Raising a lower bound with many small moment matrices: 4 electrons in 4 orbitals of the methanethiolate ion with its C–H5 bond stretched to 2.40 Å

The methanethiolate ion (CH₃S⁻, SMILES C[S-]), with its C–H5 bond stretched from 1.10 to 2.40 Å. Bond lengths in Å: C–S 1.81; C–H3 1.10. We keep 4 electrons in 4 localized RHF/def2-SVP orbitals, and freeze the other 22. Filled in the mean field: 1 = σ(C–H3), 2 = σ(C–H5). Empty: 3 = σ*(S–C–H5), 4 = σ*(C–H3).

Let a_p and b_p remove an up and a down electron from orbital p, and E_pq = a_p†a_q + b_p†b_q. Then H = Σ h_pq E_pq + ½ Σ (pq|rs) (E_pq E_rs − δ_qr E_ps) is defined by these rounded integrals, with h_pq = h_qp and (pq|rs) = (qp|rs) = (rs|pq). Any others are set to zero. That can drop small repulsion integrals. With that and the rounding, this H is only a model of the active space. Energies are in millihartree.
h11 = −1726, h22 = −1030, h33 = −1022, h44 = −846, h12 = −9, h13 = −20, h14 = −75, h23 = −115, h24 = −27, h34 = −59
(11|11) = 703, (11|22) = 252, (11|33) = 397, (11|44) = 634, (22|22) = 428, (22|33) = 338, (22|44) = 248, (33|33) = 437, (33|44) = 394, (44|44) = 625
(12|12) = 9, (13|13) = 27, (14|14) = 152, (23|23) = 105, (24|24) = 6, (34|34) = 22
(11|12) = −14, (11|13) = −10, (11|14) = 8, (11|23) = 100, (11|24) = 22, (11|34) = −3, (22|12) = 11, (22|13) = 15, (22|14) = 35, (22|23) = −72, (22|24) = −5, (22|34) = 11, (33|12) = 6, (33|13) = 6, (33|14) = 89, (33|23) = 55, (33|34) = −2, (44|12) = −12, (44|13) = −7, (44|14) = −2, (44|23) = 99, (44|24) = 20, (44|34) = −6
(12|13) = 14, (12|14) = 11, (12|24) = 3, (12|34) = 10, (13|14) = 5, (13|24) = 8, (13|34) = 21, (14|23) = 33, (14|24) = −8, (14|34) = −2, (23|24) = 7, (23|34) = −5, (24|34) = 9

E₀ is the lowest energy of this finite-basis H for 4 electrons with total spin 0. ⟨H⟩ is linear in the moments γ_pq = ⟨E_pq⟩ and Γ(pq|rs) = ⟨E_pq E_rs⟩ − δ_qr γ_ps, the spin-free one- and two-electron reduced density matrices (RDMs). As H is real, we can take the state to be real, with γ_pq = γ_qp and Γ(pq|rs) = Γ(rs|pq) = Γ(qp|sr). Minimizing ⟨H⟩ over all values of the moments that meet a chosen set of necessary conditions is a semidefinite program, and gives a lower bound (the variational 2-RDM method, or bootstrap).

Our operators are the excitations E_pq, the triplet excitations M_pq = √6 b_p†a_q, the singlet pairs S_pq = b_q a_p + b_p a_q, the triplet pairs T_pq = √6 a_q a_p, the hole pairs S† and T†, and c_p = √2 a_p and c†. The square roots only clear fractions. Averaging a state over all directions of its spin leaves γ and Γ unchanged, so we always do so, for trial states too. Then γ and Γ determine the averages of our operators' products, through ⟨a_p†a_q⟩ = γ_pq/2, ⟨a_p†b_r†b_s a_q⟩ = [2Γ(pq|rs) + Γ(ps|rq)]/6 and ⟨a_p†a_r†a_s a_q⟩ = [Γ(pq|rs) − Γ(ps|rq)]/6, and the same with a and b exchanged.

The N-representability conditions that we impose are:
- Sum rules, two for the number of electrons and one for the total spin: Σ γ_pp = 4, Σ_r Γ(pq|rr) = 3γ_pq and Σ_r Γ(pr|rq) = 0.
- The square O†O has ⟨O†O⟩ ≥ 0 for every real combination O of the operators in a chosen basis, so that their moment matrix ⟨A†B⟩ is positive semidefinite. It has a block for each type of operator, and the constant 1 counts as type E. Complete blocks give the P (S, T), Q (S†, T†) and G (E, M) conditions.

For a cubic operator O, the three-body terms cancel in the anticommutator {O†, O} = O†O + OO†, which we take as its square. So ⟨{O†, O}⟩ ≥ 0 is one more condition on the same moments (Erdahl). Cubic operators in the basis get blocks of their own, with entries ⟨{A†, B}⟩. The blocks Ec and Ma hold the products E_pq c_r (spin 1/2) and M_pq a_r (spin 3/2), and if complete they give the T2 condition. Sc and Ta hold S_pq c_r (spin 1/2) and T_pq a_r (spin 3/2), and give T1. Not all are independent, as S_pq c_r + S_qr c_p + S_rp c_q = 0.

This H is small enough to diagonalize, so we do that first. To make a trial state, we take the main kets of the exact lowest state, and optimize and round their amplitudes. This trial state, which we don't normalize, gives an upper bound. In its kets, pq creates the singlet pair a_p†b_q† + a_q†b_p†, and pp creates a_p†b_p†.
ψ = 1000|11 22⟩ − 222|11 33⟩ + 97|11 23⟩ − 89|22 44⟩ − 28|14 23⟩ − 22|11 34⟩ + 20|33 44⟩ − 16|22 33⟩ − 14|13 24⟩ + 13|14 33⟩ + 9|11 24⟩ − 8|23 44⟩ − 7|14 22⟩ − 6|22 34⟩ − 5|12 44⟩ − 4|11 44⟩
Its energy is U ≈ −3431.697, and its correlation energy, counted from its first ket, is 41. The orbitals hold 1.98, 1.89, 0.11 and 0.02 electrons. By the gap we mean U minus the lower bound, and by a gain or loss a rise or fall of the lower bound. We also use E₀ to judge our progress and decide when to stop.

We start with every linear and quadratic operator in the basis. The bound is then −3433.122.

Small matrices are cheaper than large ones, so instead of enlarging that basis we now choose small sets of operators of one type, and require each set's own moment matrix to be positive semidefinite. Sets may overlap. A step can start a new set, extend one, or merge two, and its cost is the number of new entries below the diagonal. At each step we look for moves that would rule out the current minimizer, and shortlist them by cheap estimates that use ψ. We try each candidate by solving again, and keep the one that gains most for its cost. Those that we show or work through are picked afterwards: the best of each sort of move, and a random sample of the others. Choices are made before rounding, and ties or very near ties are broken arbitrarily. Gains, losses and computed bounds follow from the rounded gaps, so a very small gain or loss shows as zero. Moments, matrix entries, weights and other diagnostics are each rounded from unrounded values, so they can disagree in the last digits, or show as zero when small. Numbers are computed in floating point unless they are called proved. Proved bounds are rounded outwards, and the windows between them come from the printed numbers, as do percentages. By the minimizer we mean the optimal moments, taken near their analytic centre if they aren't unique.

Steps 1 to 6, showing only what we keep:
step | gap | choice | cost | gain
1 | 1.425 | start {M11a4, M21a3} | 1 | 0.455
2 | 0.970 | add M12a3 to {M11a4, M21a3} | 2 | 0.191
3 | 0.779 | add M12a4 to {M11a4, M12a3, M21a3} | 3 | 0.176
4 | 0.603 | start {M23a4, M33a4} | 1 | 0.011
5 | 0.592 | add M41a2 to {M11a4, M12a3, M12a4, M21a3} | 4 | 0.029
6 | 0.563 | add M31a2 to {M11a4, M12a3, M12a4, M21a3, M41a2} | 5 | 0.116

The dual solution is a certificate: it writes ⟨H⟩ as the bound plus nonnegative terms, such as weighted squares. A term's slack is its value in ψ, so the slacks add up to the gap and show where the bound, or ψ, falls short. In a tight certificate, an operator's square can therefore have a large weight only if the operator nearly annihilates ψ. A certificate's split into squares isn't unique, so squares that we quote in different places can come from different splits.

Step 7. The gap is 0.447. We try 21 candidates, and show 4.
Slack in each block or other part of the certificate, leaving out any that rounds to zero: E 0.264, M 0.043, S 0.022, S† 0.067, T 0.010, T† 0.010, Ma 0.031.
The minimizer has γ13 = −0.010 (0.001 in ψ; coefficient −40 in ⟨H⟩, counting every term with this moment). For A = S13c4, B = S11c4 and C = S23c4,
⟨{A†, A}⟩ = 4 − 2γ11 − 2γ33 − 2γ44 + 2Γ(11|33) + Γ(11|44) + 2Γ(13|31) + Γ(33|44) = 0.0006
⟨{A†, B}⟩ = −4γ13 + 4Γ(11|13) + 2Γ(13|44) = 0.0040, ⟨{B†, B}⟩ = 8 − 8γ11 − 4γ44 + 4Γ(11|11) + 4Γ(11|44) = 0.007
⟨{A†, C}⟩ = −2γ12 + 2Γ(12|33) + Γ(12|44) + 2Γ(13|32) = −0.007, ⟨{B†, C}⟩ = 4Γ(12|13) = 0.012, ⟨{C†, C}⟩ = 4 − 2γ22 − 2γ33 − 2γ44 + 2Γ(22|33) + Γ(22|44) + 2Γ(23|32) + Γ(33|44) = 0.08
So O = A − 0.6B + 0.2C has ⟨{O†, O}⟩ = −0.0042, against 0.0023 in ψ.
candidate | a violated O | ⟨{O†, O}⟩ | in ψ | cost | gain
add M21a3 to {M23a4, M33a4} | M33a4 − 0.1 M21a3 − 0.1 M23a4 | −0.0013 | 0.0010 | 2 | 0.014
start {S11c4, S13c4, S14c3, S23c4} | S13c4 − 0.8 S11c4 − 0.3 S14c3 + 0.2 S23c4 | −0.0072 | 0.0019 | 6 | 0.040
start {S11c4, S13c4, S22c4} | S13c4 − 0.7 S11c4 + 0.1 S22c4 | −0.0045 | 0.0031 | 3 | 0.034
start {S11c4, S13c4, S23c4} | S13c4 − 0.6 S11c4 + 0.2 S23c4 | −0.0042 | 0.0023 | 3 | 0.037
We start {S11c4, S13c4, S23c4}.

Step 8. The gap is 0.410. We try 19 candidates, and show 6.
The minimizer has Γ(12|31) = −0.1419 (−0.1398 in ψ; coefficient 28 in ⟨H⟩) and γ33 = 0.1155 (0.1137 in ψ). For A = S13c4 and B = S12c4,
⟨{A†, A}⟩ = 4 − 2γ11 − 2γ33 − 2γ44 + 2Γ(11|33) + Γ(11|44) + 2Γ(13|31) + Γ(33|44) = 0.0014
⟨{A†, B}⟩ = −2γ23 + 2Γ(11|23) + 2Γ(12|31) + Γ(23|44) = −0.0058, ⟨{B†, B}⟩ = 4 − 2γ11 − 2γ22 − 2γ44 + 2Γ(11|22) + Γ(11|44) + 2Γ(12|21) + Γ(22|44) = 0.008
So O = A + 0.6B has ⟨{O†, O}⟩ = −0.0027, against 0.0017 in ψ.
candidate | a violated O | ⟨{O†, O}⟩ | in ψ | cost | gain
add M21a3 to {M23a4, M33a4} | M33a4 − 0.1 M23a4 − 0.07 M21a3 | −0.00090 | 0.00064 | 2 | 0.004
add M21a2 to {M11a4, M12a3, M12a4, M21a3, M31a2, M41a2} | M12a3 + 0.6 M21a2 + 0.1 M12a4 + 0.08 M31a2 + 0.02 M41a2 | −0.0013 | 0.00093 | 6 | 0.026
add S12c4 to {S11c4, S13c4, S23c4} | S13c4 + 0.6 S12c4 | −0.0027 | 0.0017 | 3 | 0.014
start {S11c3, S12c4, S13c4} | S13c4 + 0.8 S12c4 + 0.05 S11c3 | −0.0039 | 0.0019 | 3 | 0.006
start {S12c4, S13c4} | S13c4 + 0.6 S12c4 | −0.0027 | 0.0017 | 1 | 0.004
start {S12c4, S13c4, S14c3, S44c2} | S12c4 + S13c4 − 0.7 S14c3 + 0.1 S44c2 | −0.010 | 0.0011 | 6 | 0.008
We add S12c4 to {S11c4, S13c4, S23c4}.

Step 9. The gap is 0.396. We try 19 candidates, and show 6.
The minimizer has Γ(13|43) = −0.0008 (0.0003 in ψ; coefficient 42 in ⟨H⟩) and Γ(11|33) = 0.2232 (0.2218 in ψ). For A = M31a4, B = M11a3, C = M41a4 and D = M41a3,
⟨{A†, A}⟩ = 3γ33 − 2Γ(11|33) + Γ(11|44) − Γ(13|31) − Γ(14|41) − 2Γ(33|44) − Γ(34|43) = 0.0030
⟨{A†, B}⟩ = −3Γ(13|43) = 0.0025, ⟨{B†, B}⟩ = 3γ11 − 3Γ(11|11) − Γ(11|33) − 2Γ(13|31) = 0.0101
⟨{A†, C}⟩ = 3γ34 − 2Γ(11|34) − Γ(13|41) − 3Γ(34|44) = 0.0015, ⟨{B†, C}⟩ = −Γ(13|44) − 2Γ(14|43) = 0.0030, ⟨{C†, C}⟩ = 3γ44 − Γ(11|44) − 2Γ(14|41) − 3Γ(44|44) = 0.0058
⟨{A†, D}⟩ = −3Γ(34|34) = −0.0147, ⟨{B†, D}⟩ = 3γ14 − 3Γ(11|14) − Γ(13|34) − 2Γ(14|33) = 0.040, ⟨{C†, D}⟩ = Γ(11|34) − Γ(13|41) − 3Γ(34|44) = 0.030, ⟨{D†, D}⟩ = 3γ44 + Γ(11|33) − 2Γ(11|44) − Γ(13|31) − Γ(14|41) − 2Γ(33|44) − Γ(34|43) = 0.372
So O = A − 0.6B − 0.6C + 0.15D has ⟨{O†, O}⟩ = −0.0026, against 0.0030 in ψ.
candidate | a violated O | ⟨{O†, O}⟩ | in ψ | cost | gain
merge {M23a4, M33a4} and {M11a4, M12a3, M12a4, M21a3, M31a2, M41a2} | (no short one found with round coefficients and a sizeable violation) | – | – | 12 | 0.055
add M21a2 to {M11a4, M12a3, M12a4, M21a3, M31a2, M41a2} | M12a3 + 0.56 M21a2 + 0.1 M12a4 + 0.07 M31a2 + 0.02 M41a2 | −0.0011 | 0.00071 | 6 | 0.024
start {M11a3, M31a4, M41a3, M41a4} | M31a4 − 0.6 M11a3 − 0.6 M41a4 + 0.15 M41a3 | −0.0026 | 0.0030 | 6 | 0.013
start {M21a2, M21a3, M21a4, M22a4} | M21a4 + 0.9 M21a2 + 0.3 M21a3 + 0.2 M22a4 | −0.0042 | 0.0024 | 6 | 0.009
start {S22c3, S22c4, S24c3} | S22c3 − S24c3 − 0.1 S22c4 | −0.0028 | 0.0029 | 3 | 0.005
start {S24c1, S34c1, S44c1, S44c2} | S24c1 + 0.9 S44c1 + 0.7 S34c1 + 0.1 S44c2 | −0.0045 | 0.0031 | 6 | 0.009
We merge {M23a4, M33a4} and {M11a4, M12a3, M12a4, M21a3, M31a2, M41a2}.

Step 10. The gap is 0.341. We try 18 candidates, and show 6.
The minimizer has γ33 = 0.1153 (0.1137 in ψ) and Γ(13|31) = −0.1132 (−0.1120 in ψ; coefficient 27 in ⟨H⟩). For A = S12c4, B = S13c4 and C = S14c2,
⟨{A†, A}⟩ = 4 − 2γ11 − 2γ22 − 2γ44 + 2Γ(11|22) + Γ(11|44) + 2Γ(12|21) + Γ(22|44) = 0.0076
⟨{A†, B}⟩ = −2γ23 + 2Γ(11|23) + 2Γ(12|31) + Γ(23|44) = −0.0030, ⟨{B†, B}⟩ = 4 − 2γ11 − 2γ33 − 2γ44 + 2Γ(11|33) + Γ(11|44) + 2Γ(13|31) + Γ(33|44) = 0.0016
⟨{A†, C}⟩ = −2 + γ11 + γ22 + γ44 − Γ(11|22) − Γ(11|44) − Γ(12|21) − Γ(14|41) + Γ(24|42) = −0.0077, ⟨{B†, C}⟩ = γ23 − Γ(11|23) − Γ(12|31) + Γ(24|43) = 0.0005, ⟨{C†, C}⟩ = 4 − 2γ11 − 2γ22 − 2γ44 + Γ(11|22) + 2Γ(11|44) + 2Γ(14|41) + Γ(22|44) = 0.0086
So O = A + B + 0.7C has ⟨{O†, O}⟩ = −0.0027, against 0.00035 in ψ.
candidate | a violated O | ⟨{O†, O}⟩ | in ψ | cost | gain
add M21a2 to {M11a4, M12a3, M12a4, M21a3, M23a4, M31a2, M33a4, M41a2} | M12a3 + 0.7 M21a2 + 0.1 M12a4 + 0.08 M31a2 + 0.02 M41a2 | −0.0012 | 0.0012 | 8 | 0.036
add S14c2 to {S11c4, S12c4, S13c4, S23c4} | S12c4 + S13c4 + 0.7 S14c2 | −0.0027 | 0.00035 | 4 | 0.054
add S24c1 to {S11c4, S12c4, S13c4, S23c4} | S24c1 − 0.8 S13c4 | −0.0021 | 0.00075 | 4 | 0.054
start {M32a3, M41a3, M43a4} | M43a4 + 0.7 M32a3 − 0.1 M41a3 | −0.0022 | 0.0018 | 3 | 0.017
start {S13c4, S24c1} | S24c1 − 0.8 S13c4 | −0.0021 | 0.00075 | 1 | 0.022
start {S24c1, S34c1, S44c2} | S24c1 + 0.5 S34c1 + 0.1 S44c2 | −0.0021 | 0.0016 | 3 | 0.016
We start {S13c4, S24c1}.

Step 11. The gap is 0.319. We try 22 candidates, and show 6.
Slack by part: E 0.161, M 0.018, S 0.019, S† 0.030, Ma 0.043, Sc 0.048.
The minimizer has Γ(24|43) = −0.0019 (−0.0004 in ψ; coefficient 18 in ⟨H⟩) and Γ(44|44) = 0.01604 (0.01576 in ψ). For A = M43a4, B = M42a4 and C = M41a3,
⟨{A†, A}⟩ = 3γ44 − Γ(33|44) − 2Γ(34|43) − 3Γ(44|44) = 0.0048
⟨{A†, B}⟩ = −Γ(23|44) − 2Γ(24|43) = 0.00118, ⟨{B†, B}⟩ = 3γ44 − Γ(22|44) − 2Γ(24|42) − 3Γ(44|44) = 0.0130
⟨{A†, C}⟩ = Γ(13|34) − Γ(14|33) + 3Γ(14|44) = 0.0310, ⟨{B†, C}⟩ = Γ(12|34) − Γ(14|32) = −0.0451, ⟨{C†, C}⟩ = 3γ44 + Γ(11|33) − 2Γ(11|44) − Γ(13|31) − Γ(14|41) − 2Γ(33|44) − Γ(34|43) = 0.377
So O = A − 0.6B − 0.15C has ⟨{O†, O}⟩ = −0.00087, against 0.0011 in ψ.
candidate | a violated O | ⟨{O†, O}⟩ | in ψ | cost | gain
merge {S11c4, S12c4, S13c4, S23c4} and {S13c4, S24c1} | S13c4 − 0.6 S24c1 − 0.4 S11c4 + 0.1 S23c4 | −0.00079 | 0.0010 | 3 | 0.032
add S12c3 to {S11c4, S12c4, S13c4, S23c4} | S13c4 − 0.4 S11c4 + 0.14 S23c4 + 0.1 S12c3 | −0.00017 | 0.00091 | 4 | 0.008
add S14c2 to {S11c4, S12c4, S13c4, S23c4} | S13c4 + 0.9 S12c4 + 0.6 S14c2 | −0.00047 | 0.00036 | 4 | 0.032
add S14c2 to {S13c4, S24c1} | S13c4 − 0.9 S24c1 − 0.2 S14c2 | −0.00049 | 0.00037 | 2 | 0.009
add S33c2 to {S13c4, S24c1} | S13c4 − 0.9 S24c1 + 0.4 S33c2 | −0.00047 | 0.0017 | 2 | 0.006
start {M41a3, M42a4, M43a4} | M43a4 − 0.6 M42a4 − 0.15 M41a3 | −0.00087 | 0.0011 | 3 | 0.006
We merge {S11c4, S12c4, S13c4, S23c4} and {S13c4, S24c1}.

Step 12. The gap is 0.287. We try 19 candidates, and show 7.
Terms with most slack, taking at most one from each block: the square of E14 + 0.14 E33 + 0.13 E23 − 0.1 + … with weight 430 has 0.09; the square of M11a4 + 0.87 M33a4 − 0.28 M21a3 − 0.09 M23a4 + … with weight 93 has 0.040; the square of S13c4 − 0.51 S24c1 − 0.22 S11c4 + 0.1 S12c4 + … with weight 47 has 0.028.
The minimizer has Γ(33|33) = 0.0947 (0.0930 in ψ) and Γ(22|44) = 0.0336 (0.0323 in ψ). For A = M42a3, B = M32a3, C = M32a4 and D = M41a3,
⟨{A†, A}⟩ = 3γ44 + Γ(22|33) − 2Γ(22|44) − Γ(23|32) − Γ(24|42) − 2Γ(33|44) − Γ(34|43) = 0.0011
⟨{A†, B}⟩ = 3γ34 − 2Γ(22|34) − Γ(23|42) − 3Γ(33|34) = −0.00095, ⟨{B†, B}⟩ = 3γ33 − Γ(22|33) − 2Γ(23|32) − 3Γ(33|33) = 0.0054
⟨{A†, C}⟩ = −3Γ(34|34) = −0.0135, ⟨{B†, C}⟩ = Γ(22|34) − Γ(23|42) − 3Γ(33|34) = −0.0251, ⟨{C†, C}⟩ = 3γ33 − 2Γ(22|33) + Γ(22|44) − Γ(23|32) − Γ(24|42) − 2Γ(33|44) − Γ(34|43) = 0.33
⟨{A†, D}⟩ = Γ(12|33) − 2Γ(12|44) − Γ(13|32) − Γ(14|42) = −0.001, ⟨{B†, D}⟩ = −2Γ(12|34) − Γ(14|32) = 0.027, ⟨{C†, D}⟩ = 0, ⟨{D†, D}⟩ = 3γ44 + Γ(11|33) − 2Γ(11|44) − Γ(13|31) − Γ(14|41) − 2Γ(33|44) − Γ(34|43) = 0.38
So O = A + 0.8B + 0.1C − 0.05D has ⟨{O†, O}⟩ = −0.0015, against 0.00019 in ψ.
candidate | a violated O | ⟨{O†, O}⟩ | in ψ | cost | gain
add M32a4 to {M11a4, M12a3, M12a4, M21a3, M23a4, M31a2, M33a4, M41a2} | M33a4 − 0.12 M32a4 − 0.1 M21a3 − 0.07 M23a4 + 0.01 M31a2 | −0.00051 | 0.00014 | 8 | 0.031
add S11c2 to {S11c4, S12c4, S13c4, S23c4, S24c1} | S13c4 − 0.5 S24c1 − 0.3 S11c4 + 0.08 S23c4 + 0.005 S11c2 | −0.00012 | 0.00071 | 5 | 0.005
add S13c2 to {S11c4, S12c4, S13c4, S23c4, S24c1} | S13c4 − 0.4 S24c1 + 0.2 S12c4 + 0.2 S13c2 | −0.00013 | 0.00027 | 5 | 0.009
add S44c2 to {S11c4, S12c4, S13c4, S23c4, S24c1} | S13c4 − 0.6 S24c1 − 0.3 S11c4 + 0.1 S23c4 − 0.03 S44c2 | −0.00042 | 0.00055 | 5 | 0.012
start {M22a3, M32a3, M32a4, M42a3} | M42a3 + 0.6 M32a3 + 0.4 M22a3 + 0.1 M32a4 | −0.0014 | 0.0012 | 6 | 0.008
start {M32a3, M32a4, M41a3, M42a3} | M42a3 + 0.8 M32a3 + 0.1 M32a4 − 0.05 M41a3 | −0.0015 | 0.00019 | 6 | 0.012
start {M41a3, M42a4, M43a4} | M43a4 − 0.6 M42a4 − 0.15 M41a3 | −0.00077 | 0.0011 | 3 | 0.003
We add M32a4 to {M11a4, M12a3, M12a4, M21a3, M23a4, M31a2, M33a4, M41a2}.

Step 13. The gap is 0.256. We try 19 candidates, and show 6.
The minimizer has Γ(22|44) = 0.0337 (0.0323 in ψ). For A = M42a3, B = M33a4, C = M32a4 and D = M23a4,
⟨{A†, A}⟩ = 3γ44 + Γ(22|33) − 2Γ(22|44) − Γ(23|32) − Γ(24|42) − 2Γ(33|44) − Γ(34|43) = 0.00121
⟨{A†, B}⟩ = 3Γ(24|34) = −0.00361, ⟨{B†, B}⟩ = 3γ33 − 3Γ(33|33) − Γ(33|44) − 2Γ(34|43) = 0.0542
⟨{A†, C}⟩ = −3Γ(34|34) = −0.0138, ⟨{B†, C}⟩ = −3Γ(23|33) + Γ(23|44) − Γ(24|43) = 0.1238, ⟨{C†, C}⟩ = 3γ33 − 2Γ(22|33) + Γ(22|44) − Γ(23|32) − Γ(24|42) − 2Γ(33|44) − Γ(34|43) = 0.325
⟨{A†, D}⟩ = 3Γ(24|24) = −0.0259, ⟨{B†, D}⟩ = 3γ23 − 3Γ(23|33) − 2Γ(23|44) − Γ(24|43) = 0.542, ⟨{C†, D}⟩ = −3Γ(23|23) = 1.252, ⟨{D†, D}⟩ = 3γ22 − 2Γ(22|33) − 2Γ(22|44) − Γ(23|32) − Γ(24|42) + Γ(33|44) − Γ(34|43) = 5.55
So O = A + 0.4B + 0.17C − 0.07D has ⟨{O†, O}⟩ = −0.00080, against 0.00067 in ψ.
candidate | a violated O | ⟨{O†, O}⟩ | in ψ | cost | gain
add M42a3 to {M11a4, M12a3, M12a4, M21a3, M23a4, M31a2, M32a4, M33a4, M41a2} | M42a3 + 0.7 M33a4 + 0.16 M32a4 − 0.1 M23a4 − 0.05 M21a3 | −0.0016 | 0.00045 | 9 | 0.042
add S11c2 to {S11c4, S12c4, S13c4, S23c4, S24c1} | S13c4 − 0.7 S24c1 − 0.3 S11c4 + 0.1 S23c4 + 0.005 S11c2 | −0.00016 | 0.00083 | 5 | 0.006
start {M11a3, M22a3, M41a3, M42a4} | M11a3 + M22a3 − 0.6 M42a4 − 0.15 M41a3 | −0.0015 | 0.0011 | 6 | 0.009
start {M32a3, M41a3, M43a4} | M43a4 + 0.8 M32a3 − 0.14 M41a3 | −0.0017 | 0.0020 | 3 | 0.006
start {M41a3, M42a3, M42a4, M43a4} | M43a4 − 0.6 M42a4 + 0.5 M42a3 − 0.15 M41a3 | −0.0025 | 0.0011 | 6 | 0.017
start {M41a3, M42a4, M43a4} | M43a4 − 0.6 M42a4 − 0.15 M41a3 | −0.0015 | 0.0011 | 3 | 0.009
We add M42a3 to {M11a4, M12a3, M12a4, M21a3, M23a4, M31a2, M32a4, M33a4, M41a2}.

Step 14. The gap is 0.214. We try 18 candidates, and show 5.
Slack by part: E 0.104, M 0.019, S 0.021, S† 0.029, Ma 0.021, Sc 0.020.
Terms with most slack: the square of E14 − 0.13 E22 + 0.12 E23 + 0.26 + … with weight 441 has 0.08; the square of S13c4 − 0.89 S24c1 − 0.26 S11c4 + 0.07 S23c4 + … with weight 25 has 0.020.
The minimizer has Γ(24|42) = −0.0177 (−0.0170 in ψ; coefficient 6 in ⟨H⟩). For A = S24c1, B = S34c1 and C = S44c2,
⟨{A†, A}⟩ = 4 − 2γ11 − 2γ22 − 2γ44 + Γ(11|22) + Γ(11|44) + 2Γ(22|44) + 2Γ(24|42) = 0.00111
⟨{A†, B}⟩ = −2γ23 + Γ(11|23) + 2Γ(23|44) + 2Γ(24|43) = −0.00151, ⟨{B†, B}⟩ = 4 − 2γ11 − 2γ33 − 2γ44 + Γ(11|33) + Γ(11|44) + 2Γ(33|44) + 2Γ(34|43) = 0.0113
⟨{A†, C}⟩ = 2γ14 + 2Γ(12|24) − 2Γ(14|44) = −0.0140, ⟨{B†, C}⟩ = 2Γ(12|34) = −0.047, ⟨{C†, C}⟩ = 8 − 4γ22 − 8γ44 + 4Γ(22|44) + 4Γ(44|44) = 0.50
So O = A + 0.4B + 0.07C has ⟨{O†, O}⟩ = −0.00043, against 0.00090 in ψ.
candidate | a violated O | ⟨{O†, O}⟩ | in ψ | cost | gain
add M42a4 to {M11a4, M12a3, M12a4, M21a3, M23a4, M31a2, M32a4, M33a4, M41a2, M42a3} | M33a4 − 0.8 M11a4 + 0.4 M42a4 − 0.11 M23a4 + 0.04 M12a4 | −0.00076 | 0.0013 | 10 | 0.017
add S44c2 to {S11c4, S12c4, S13c4, S23c4, S24c1} | S13c4 − S24c1 − 0.3 S11c4 + 0.1 S23c4 − 0.04 S44c2 | −0.00084 | 0.00046 | 5 | 0.020
start {M41a3, M42a4, M43a4} | M43a4 − 0.5 M42a4 − 0.14 M41a3 | −0.0013 | 0.00087 | 3 | 0.009
start {S12c4, S14c2, S34c1, S44c2} | S14c2 + 0.6 S12c4 − 0.5 S34c1 − 0.1 S44c2 | −0.0012 | 0.00078 | 6 | 0.011
start {S24c1, S34c1, S44c2} | S24c1 + 0.4 S34c1 + 0.07 S44c2 | −0.00043 | 0.00090 | 3 | 0.002
We add S44c2 to {S11c4, S12c4, S13c4, S23c4, S24c1}.

Step 15. The gap is 0.194. We try 19 candidates, and show 5.
candidate | a violated O | ⟨{O†, O}⟩ | in ψ | cost | gain
add M11a3 to {M11a4, M12a3, M12a4, M21a3, M23a4, M31a2, M32a4, M33a4, M41a2, M42a3} | M12a3 − 0.2 M11a3 + 0.08 M12a4 + 0.018 M41a2 + 0.017 M31a2 | −0.000089 | 0.00017 | 10 | 0.005
add M32a3 to {M11a4, M12a3, M12a4, M21a3, M23a4, M31a2, M32a4, M33a4, M41a2, M42a3} | M42a3 + 0.4 M32a3 − 0.2 M33a4 + 0.16 M32a4 | −0.00043 | 0.00021 | 10 | 0.007
add M43a4 to {M11a4, M12a3, M12a4, M21a3, M23a4, M31a2, M32a4, M33a4, M41a2, M42a3} | M42a3 + 0.5 M43a4 − 0.4 M33a4 + 0.2 M32a4 + 0.04 M12a4 | −0.00060 | 0.00066 | 10 | 0.019
start {S14c2, S22c3, S24c3, S44c2} | S22c3 − 0.5 S14c2 − 0.5 S24c3 + 0.06 S44c2 | −0.0011 | 0.0013 | 6 | 0.004
start {S22c3, S22c4, S24c3, S34c1} | S22c3 − S24c3 − 0.2 S34c1 − 0.1 S22c4 | −0.0010 | 0.0026 | 6 | 0.001
We add M43a4 to {M11a4, M12a3, M12a4, M21a3, M23a4, M31a2, M32a4, M33a4, M41a2, M42a3}.

Step 16. The gap is 0.175. We try 18 candidates, and show 7.
candidate | a violated O | ⟨{O†, O}⟩ | in ψ | cost | gain
add M11a3 to {M11a4, M12a3, M12a4, M21a3, M23a4, M31a2, M32a4, M33a4, M41a2, M42a3, M43a4} | M42a3 + 0.6 M43a4 − 0.4 M11a3 + 0.18 M32a4 − 0.04 M23a4 | −0.00071 | 0.00019 | 11 | 0.005
add M22a3 to {M11a4, M12a3, M12a4, M21a3, M23a4, M31a2, M32a4, M33a4, M41a2, M42a3, M43a4} | M42a3 + 0.4 M22a3 + 0.18 M32a4 − 0.04 M23a4 | −0.00052 | 0.00050 | 11 | 0.005
add M31a4 to {M11a4, M12a3, M12a4, M21a3, M23a4, M31a2, M32a4, M33a4, M41a2, M42a3, M43a4} | M33a4 − 0.6 M11a4 − 0.5 M31a4 − 0.1 M23a4 | −0.00048 | 0.00068 | 11 | 0.003
add M42a4 to {M11a4, M12a3, M12a4, M21a3, M23a4, M31a2, M32a4, M33a4, M41a2, M42a3, M43a4} | M11a4 − 0.7 M12a3 − 0.2 M42a4 − 0.13 M21a3 − 0.09 M12a4 | −0.00030 | 0.00051 | 11 | 0.012
add S34c1 to {S11c4, S12c4, S13c4, S23c4, S24c1, S44c2} | S24c1 + 0.4 S34c1 + 0.3 S12c4 + 0.09 S44c2 | −0.00027 | 0.00050 | 6 | 0.002
start {M41a3, M41a4, M42a4, M43a4} | M43a4 − 0.6 M42a4 + 0.4 M41a4 − 0.2 M41a3 | −0.0010 | 0.0010 | 6 | 0.003
start {S24c1, S34c1, S44c1, S44c2} | S24c1 + 0.6 S44c1 + 0.4 S34c1 + 0.07 S44c2 | −0.00090 | 0.0011 | 6 | 0.001
We add M42a4 to {M11a4, M12a3, M12a4, M21a3, M23a4, M31a2, M32a4, M33a4, M41a2, M42a3, M43a4}.

Step 17. The gap is 0.163. We try 18 candidates, and show 6.
candidate | a violated O | ⟨{O†, O}⟩ | in ψ | cost | gain
add M11a3 to {M11a4, M12a3, M12a4, M21a3, M23a4, M31a2, M32a4, M33a4, M41a2, M42a3, M42a4, M43a4} | M11a3 − 0.9 M42a3 + 0.8 M42a4 + 0.17 M12a4 − 0.1 M32a4 − 0.02 M41a2 | −0.00087 | 0.00070 | 12 | 0.027
add M21a4 to {M11a4, M12a3, M12a4, M21a3, M23a4, M31a2, M32a4, M33a4, M41a2, M42a3, M42a4, M43a4} | M21a4 − M33a4 + 0.2 M21a3 + 0.1 M23a4 + 0.06 M12a4 − 0.05 M31a2 | −0.0018 | 0.00073 | 12 | 0.005
add M22a3 to {M11a4, M12a3, M12a4, M21a3, M23a4, M31a2, M32a4, M33a4, M41a2, M42a3, M42a4, M43a4} | M42a3 + 0.73 M22a3 − 0.3 M42a4 + 0.2 M32a4 − 0.07 M12a4 − 0.04 M23a4 | −0.00070 | 0.00064 | 12 | 0.027
add M31a4 to {M11a4, M12a3, M12a4, M21a3, M23a4, M31a2, M32a4, M33a4, M41a2, M42a3, M42a4, M43a4} | M33a4 − 0.6 M31a4 + 0.2 M42a4 − 0.14 M21a3 − 0.1 M23a4 + 0.026 M31a2 | −0.00055 | 0.00035 | 12 | 0.002
add S44c1 to {S11c4, S12c4, S13c4, S23c4, S24c1, S44c2} | S24c1 − 0.9 S13c4 + 0.4 S44c1 + 0.3 S11c4 − 0.1 S23c4 + 0.04 S44c2 | −0.00038 | 0.00026 | 6 | 0.003
start {M41a3, M42a3, M42a4, M43a4} | M43a4 − 0.5 M42a4 + 0.4 M42a3 − 0.14 M41a3 | −0.00044 | 0.00078 | 6 | 0.001
We add M11a3 to {M11a4, M12a3, M12a4, M21a3, M23a4, M31a2, M32a4, M33a4, M41a2, M42a3, M42a4, M43a4}.

Step 18. The gap is 0.136. We try 17 candidates, and show 8.
Slack by part: E 0.052, M 0.013, S 0.007, S† 0.032, Ma 0.024, Sc 0.008.
Terms with most slack: the square of E14 + 0.2 E23 − 0.12 E22 + 0.21 + … with weight 280 has 0.052; the square of S22† + 0.88 S12† + 0.78 S11† + 0.22 S33† + … with weight 25 has 0.022.
The minimizer has Γ(11|33) = 0.2242 (0.2218 in ψ) and Γ(34|43) = 0.0014 (0.0009 in ψ; coefficient 22 in ⟨H⟩). For A = M31a4, B = M43a4, C = M41a4 and D = M12a4,
⟨{A†, A}⟩ = 3γ33 − 2Γ(11|33) + Γ(11|44) − Γ(13|31) − Γ(14|41) − 2Γ(33|44) − Γ(34|43) = 0.00199
⟨{A†, B}⟩ = −3Γ(13|43) = −0.00133, ⟨{B†, B}⟩ = 3γ44 − Γ(33|44) − 2Γ(34|43) − 3Γ(44|44) = 0.00375
⟨{A†, C}⟩ = 3γ34 − 2Γ(11|34) − Γ(13|41) − 3Γ(34|44) = 0.00055, ⟨{B†, C}⟩ = −Γ(13|44) − 2Γ(14|43) = 0.00265, ⟨{C†, C}⟩ = 3γ44 − Γ(11|44) − 2Γ(14|41) − 3Γ(44|44) = 0.0058
⟨{A†, D}⟩ = −3Γ(12|13) = −0.0090, ⟨{B†, D}⟩ = −Γ(12|34) − 2Γ(14|32) = −0.0184, ⟨{C†, D}⟩ = −3Γ(12|14) = −0.0035, ⟨{D†, D}⟩ = 3γ11 − 2Γ(11|22) − 2Γ(11|44) − Γ(12|21) − Γ(14|41) + Γ(22|44) − Γ(24|42) = 0.379
So O = A + B − 0.5C + 0.07D has ⟨{O†, O}⟩ = −0.00040, against 0.00055 in ψ.
candidate | a violated O | ⟨{O†, O}⟩ | in ψ | cost | gain
add M11a2 to {M11a3, M11a4, M12a3, M12a4, M21a3, M23a4, M31a2, M32a4, M33a4, M41a2, M42a3, M42a4, M43a4} | M33a4 − 0.7 M11a2 − 0.6 M11a4 + 0.4 M42a4 + 0.2 M12a3 − 0.106 M23a4 | −0.00013 | 0.00023 | 13 | 0.009
add M13a4 to {M11a3, M11a4, M12a3, M12a4, M21a3, M23a4, M31a2, M32a4, M33a4, M41a2, M42a3, M42a4, M43a4} | (no short one found with round coefficients and a sizeable violation) | – | – | 13 | 0.011
add M21a2 to {M11a3, M11a4, M12a3, M12a4, M21a3, M23a4, M31a2, M32a4, M33a4, M41a2, M42a3, M42a4, M43a4} | M12a3 + 0.78 M21a2 + 0.1 M12a4 + 0.09 M31a2 − 0.05 M32a4 + 0.022 M41a2 | −0.00040 | 0.00050 | 13 | 0.008
add M31a3 to {M11a3, M11a4, M12a3, M12a4, M21a3, M23a4, M31a2, M32a4, M33a4, M41a2, M42a3, M42a4, M43a4} | (no short one found with round coefficients and a sizeable violation) | – | – | 13 | 0.003
add M31a4 to {M11a3, M11a4, M12a3, M12a4, M21a3, M23a4, M31a2, M32a4, M33a4, M41a2, M42a3, M42a4, M43a4} | M31a4 + 0.9 M11a3 + 0.2 M42a4 + 0.13 M12a4 − 0.04 M21a3 − 0.014 M41a2 | −0.00024 | 0.00046 | 13 | 0.005
add M41a3 to {M11a3, M11a4, M12a3, M12a4, M21a3, M23a4, M31a2, M32a4, M33a4, M41a2, M42a3, M42a4, M43a4} | M42a3 − 0.4 M42a4 − 0.23 M33a4 + 0.2 M11a3 + 0.16 M32a4 − 0.06 M41a3 | −0.000066 | 0.00011 | 13 | 0.012
add M41a4 to {M11a3, M11a4, M12a3, M12a4, M21a3, M23a4, M31a2, M32a4, M33a4, M41a2, M42a3, M42a4, M43a4} | (no short one found with round coefficients and a sizeable violation) | – | – | 13 | 0.002
start {M12a4, M31a4, M41a4, M43a4} | M31a4 + M43a4 − 0.5 M41a4 + 0.07 M12a4 | −0.00040 | 0.00055 | 6 | 0.000
We add M41a3 to {M11a3, M11a4, M12a3, M12a4, M21a3, M23a4, M31a2, M32a4, M33a4, M41a2, M42a3, M42a4, M43a4}.

Steps 19 and 20, showing only what we keep:
step | gap | choice | cost | gain
19 | 0.124 | add M13a4 to {M11a3, M11a4, M12a3, M12a4, M21a3, M23a4, M31a2, M32a4, M33a4, M41a2, M41a3, M42a3, M42a4, M43a4} | 14 | 0.015
20 | 0.109 | add M21a2 to {M11a3, M11a4, M12a3, M12a4, M13a4, M21a3, M23a4, M31a2, M32a4, M33a4, M41a2, M41a3, M42a3, M42a4, M43a4} | 15 | 0.009

We stop here, because the gap meets our target of 0.104. We did try 13 more candidates, which would have gained up to 0.007, but we leave them out. We end with 2 sets and 135 entries, for which the bound is −3431.797 and the gap is 0.100:
set | loss if removed
M11a3, M11a4, M12a3, M12a4, M13a4, M21a2, M21a3, M23a4, M31a2, M32a4, M33a4, M41a2, M41a3, M42a3, M42a4, M43a4 | 0.961
S11c4, S12c4, S13c4, S23c4, S24c1, S44c2 | 0.045

Completing every cubic block would leave a gap of 0.021.

The sum-of-squares certificate for the conditions that we chose, rounded to rational numbers and verified in exact arithmetic, proves E₀ ≥ −3431.797. These are some of its main squares:
weight | operator | slack
117 | S22† − 0.39 S23† + 0.19 S33† + 0.1 S12† + … | 0.013
93 | M12a3 − 0.33 M43a4 − 0.27 M42a3 − 0.22 M33a4 + … | 0.002
84 | M11a3 − 0.39 M11a4 − 0.28 M33a4 + 0.12 M12a4 + … | 0.001
74 | M42a4 + 0.58 M21a2 + 0.11 M41a3 + 0.08 M12a4 + … | 0.003
35 | M42a3 + 0.79 M21a2 − 0.63 M11a4 + 0.15 M21a3 + … | 0.002
20 | M11a4 − 0.91 M33a4 + 0.47 M21a2 + 0.28 M43a4 + … | 0.003
To see why S22† and S33† go together, note that S22†|11 33⟩ = S33†|11 22⟩. These kets have amplitudes −222 and 1000 in ψ, so they cancel in S22† + 0.22 S33†. Its square averages to 0.0047 in ψ, against 0.19 for S22† alone.
Since M12a3 puts an electron into the nearly full σ(C–H3), and its adjoint puts an electron into the nearly full σ(C–H5), both nearly annihilate ψ, and its square averages to only 0.0048 there.
Since M42a3 takes an electron from the nearly empty σ*(S–C–H5), and its adjoint takes an electron from the nearly empty σ*(C–H3), both nearly annihilate ψ, and its square averages to only 0.0016 there.

With the trial state, we have proved −3431.797 ≤ E₀ ≤ −3431.696, a window of 0.101, or 0.25% of ψ's correlation energy. Our earlier diagonalization gave E₀ ≈ −3431.718, so the lower bound is off by 0.079 and the upper by 0.022.